A ferromagnet with one antiferromagnetic bond on a graph of seven sites and eleven bonds

For spins ½, Dᵢⱼ = 1/4 − Sᵢ·Sⱼ projects a pair on its singlet. Up to which K is the polarized state, of energy 0, a ground state?
  (a) H = D₁₃ + D₁₄ + D₂₄ + D₂₅ + D₃₄ + D₃₅ + 2D₄₅ + D₄₆ + 2D₅₇ + 2D₆₇ − K·D₁₂
  (b) H = D₁₂ + D₁₃ + D₁₄ + D₂₄ + D₂₅ + D₃₄ + D₃₅ + D₄₅ + D₅₇ + D₆₇ − K·D₄₆
  (c) H = 2D₁₂ + 2D₁₃ + 2D₁₄ + 4D₂₄ + 2D₂₅ + 4D₃₄ + 2D₃₅ + 2D₄₅ + 3D₄₆ + 3D₆₇ − K·D₅₇
  (d) H = D₁₂ + D₁₃ + D₁₄ + 2D₂₄ + D₂₅ + D₃₄ + D₄₅ + D₄₆ + 2D₅₇ + D₆₇ − K·D₃₅

Bounds are rounded outwards (lower ones down, upper ones up).

(a) By the octopus inequality of Caputo, Liggett and Richthammer, a star of positive couplings obeys Σᵢ JᵢDₖᵢ ≥ Σ JᵢJⱼDᵢⱼ/ΣJ, summed over the pairs of its ends, just as a star of conductances equals a mesh. Remove sites 6, 7, 3, 4 and 5 in turn:
  D₄₆ + 2D₆₇ ≥ (2/3)D₄₇
  (2/3)D₄₇ + 2D₅₇ ≥ (1/2)D₄₅, making (5/2)D₄₅
  D₁₃ + D₃₄ + D₃₅ ≥ (1/3)D₁₄ + (1/3)D₁₅ + (1/3)D₄₅, making (4/3)D₁₄ and (17/6)D₄₅
  (4/3)D₁₄ + D₂₄ + (17/6)D₄₅ ≥ (8/31)D₁₂ + (68/93)D₁₅ + (17/31)D₂₅, making (33/31)D₁₅ and (48/31)D₂₅
  (33/31)D₁₅ + (48/31)D₂₅ ≥ (176/279)D₁₂, making (8/9)D₁₂
So H ≥ (8/9 − K)D₁₂, whatever the number of flipped spins.

One flipped spin with amplitudes cᵢ has 2⟨ψ|Dᵢⱼ|ψ⟩ = (cᵢ − cⱼ)². Take the network's voltages, in reverse order: c₁ = 54, c₂ = 0,
  c₅ = (16c₂ + 11c₁)/27 = 22
  c₄ = (8c₁ + 6c₂ + 17c₅)/31 = 26
  c₃ = (c₁ + c₄ + c₅)/3 = 34
  c₇ = (3c₅ + c₄)/4 = 23
  c₆ = (c₄ + 2c₇)/3 = 24
Then 2⟨ψ|H|ψ⟩ = 20² + 28² + 26² + 22² + 8² + 12² + 2·4² + 2² + 2·1² + 2·1² − 54²K = 2592 − 2916K. The threshold is exactly K = 8/9 ≈ 0.8889.

Subtracting the mean of c leaves this unchanged, and makes the squared norm 6337 − 183²/7 = 10870/7. At K = 1, then, the ground-state energy is at least 8/9 − 1 = −1/9 ≥ −0.1112 and at most (2592 − 2916)/(2·(10870/7)) = −567/5435 ≤ −0.1043. Numerically (uncertified) it is −0.105.

(b) Remove sites 7, 1, 2, 3 and 5 in turn:
  D₅₇ + D₆₇ ≥ (1/2)D₅₆
  D₁₂ + D₁₃ + D₁₄ ≥ (1/3)D₂₃ + (1/3)D₂₄ + (1/3)D₃₄, making (4/3)D₂₄ and (4/3)D₃₄
  (1/3)D₂₃ + (4/3)D₂₄ + D₂₅ ≥ (1/6)D₃₄ + (1/8)D₃₅ + (1/2)D₄₅, making (3/2)D₃₄, (9/8)D₃₅ and (3/2)D₄₅
  (3/2)D₃₄ + (9/8)D₃₅ ≥ (9/14)D₄₅, making (15/7)D₄₅
  (15/7)D₄₅ + (1/2)D₅₆ ≥ (15/37)D₄₆
So H ≥ (15/37 − K)D₄₆.

The voltages are c₄ = 37, c₆ = 0,
  c₅ = (30c₄ + 7c₆)/37 = 30
  c₃ = (4c₄ + 3c₅)/7 = 34
  c₂ = (4c₄ + 3c₅ + c₃)/8 = 34
  c₁ = (c₂ + c₃ + c₄)/3 = 35
  c₇ = (c₅ + c₆)/2 = 15
Then 2⟨ψ|H|ψ⟩ = 1² + 1² + 2² + 3² + 4² + 3² + 4² + 7² + 15² + 15² − 37²K = 555 − 1369K. The threshold is exactly K = 15/37 ≈ 0.4054.

The squared norm becomes 6031 − 185²/7 = 7992/7. At K = 1, then, the ground-state energy is at least 15/37 − 1 = −22/37 ≥ −0.5946 and at most (555 − 1369)/(2·(7992/7)) = −77/216 ≤ −0.3564. Numerically it is −0.397.

(c) Remove sites 6, 1, 2, 3 and 4 in turn:
  3D₄₆ + 3D₆₇ ≥ (3/2)D₄₇
  2D₁₂ + 2D₁₃ + 2D₁₄ ≥ (2/3)D₂₃ + (2/3)D₂₄ + (2/3)D₃₄, making (14/3)D₂₄ and (14/3)D₃₄
  (2/3)D₂₃ + (14/3)D₂₄ + 2D₂₅ ≥ (14/33)D₃₄ + (2/11)D₃₅ + (14/11)D₄₅, making (56/11)D₃₄, (24/11)D₃₅ and (36/11)D₄₅
  (56/11)D₃₄ + (24/11)D₃₅ ≥ (84/55)D₄₅, making (24/5)D₄₅
  (24/5)D₄₅ + (3/2)D₄₇ ≥ (8/7)D₅₇
So H ≥ (8/7 − K)D₅₇.

The voltages are c₅ = 42, c₇ = 0,
  c₄ = (16c₅ + 5c₇)/21 = 32
  c₃ = (7c₄ + 3c₅)/10 = 35
  c₂ = (7c₄ + 3c₅ + c₃)/11 = 35
  c₁ = (c₂ + c₃ + c₄)/3 = 34
  c₆ = (c₄ + c₇)/2 = 16
Then 2⟨ψ|H|ψ⟩ = 2·1² + 2·1² + 2·2² + 4·3² + 2·7² + 4·3² + 2·7² + 2·10² + 3·16² + 3·16² − 42²K = 2016 − 1764K. The threshold is exactly K = 8/7 ≈ 1.1429.

The squared norm becomes 6650 − 194²/7 = 8914/7. At K = 2, then, the ground-state energy is at least 8/7 − 2 = −6/7 ≥ −0.8572 and at most (2016 − 3528)/(2·(8914/7)) = −2646/4457 ≤ −0.5936. Numerically it is −0.636.

(d) Remove sites 6, 7, 1, 2 and 4 in turn:
  D₄₆ + D₆₇ ≥ (1/2)D₄₇
  (1/2)D₄₇ + 2D₅₇ ≥ (2/5)D₄₅, making (7/5)D₄₅
  D₁₂ + D₁₃ + D₁₄ ≥ (1/3)D₂₃ + (1/3)D₂₄ + (1/3)D₃₄, making (7/3)D₂₄ and (4/3)D₃₄
  (1/3)D₂₃ + (7/3)D₂₄ + D₂₅ ≥ (7/33)D₃₄ + (1/11)D₃₅ + (7/11)D₄₅, making (17/11)D₃₄ and (112/55)D₄₅
  (17/11)D₃₄ + (112/55)D₄₅ ≥ (1904/2167)D₃₅, making (191/197)D₃₅
So H ≥ (191/197 − K)D₃₅.

The voltages are c₃ = 197, c₅ = 0,
  c₄ = (85c₃ + 112c₅)/197 = 85
  c₂ = (7c₄ + 3c₅ + c₃)/11 = 72
  c₁ = (c₂ + c₃ + c₄)/3 = 118
  c₇ = (4c₅ + c₄)/5 = 17
  c₆ = (c₄ + c₇)/2 = 51
Then 2⟨ψ|H|ψ⟩ = 46² + 79² + 33² + 2·13² + 72² + 112² + 85² + 34² + 2·17² + 34² − 197²K = 37627 − 38809K. The threshold is exactly K = 191/197 ≈ 0.9695.

The squared norm becomes 68032 − 540²/7 = 184624/7. At K = 1, then, the ground-state energy is at least 191/197 − 1 = −6/197 ≥ −0.0305 and at most (37627 − 38809)/(2·(184624/7)) ≤ −0.0224. Numerically it is −0.023.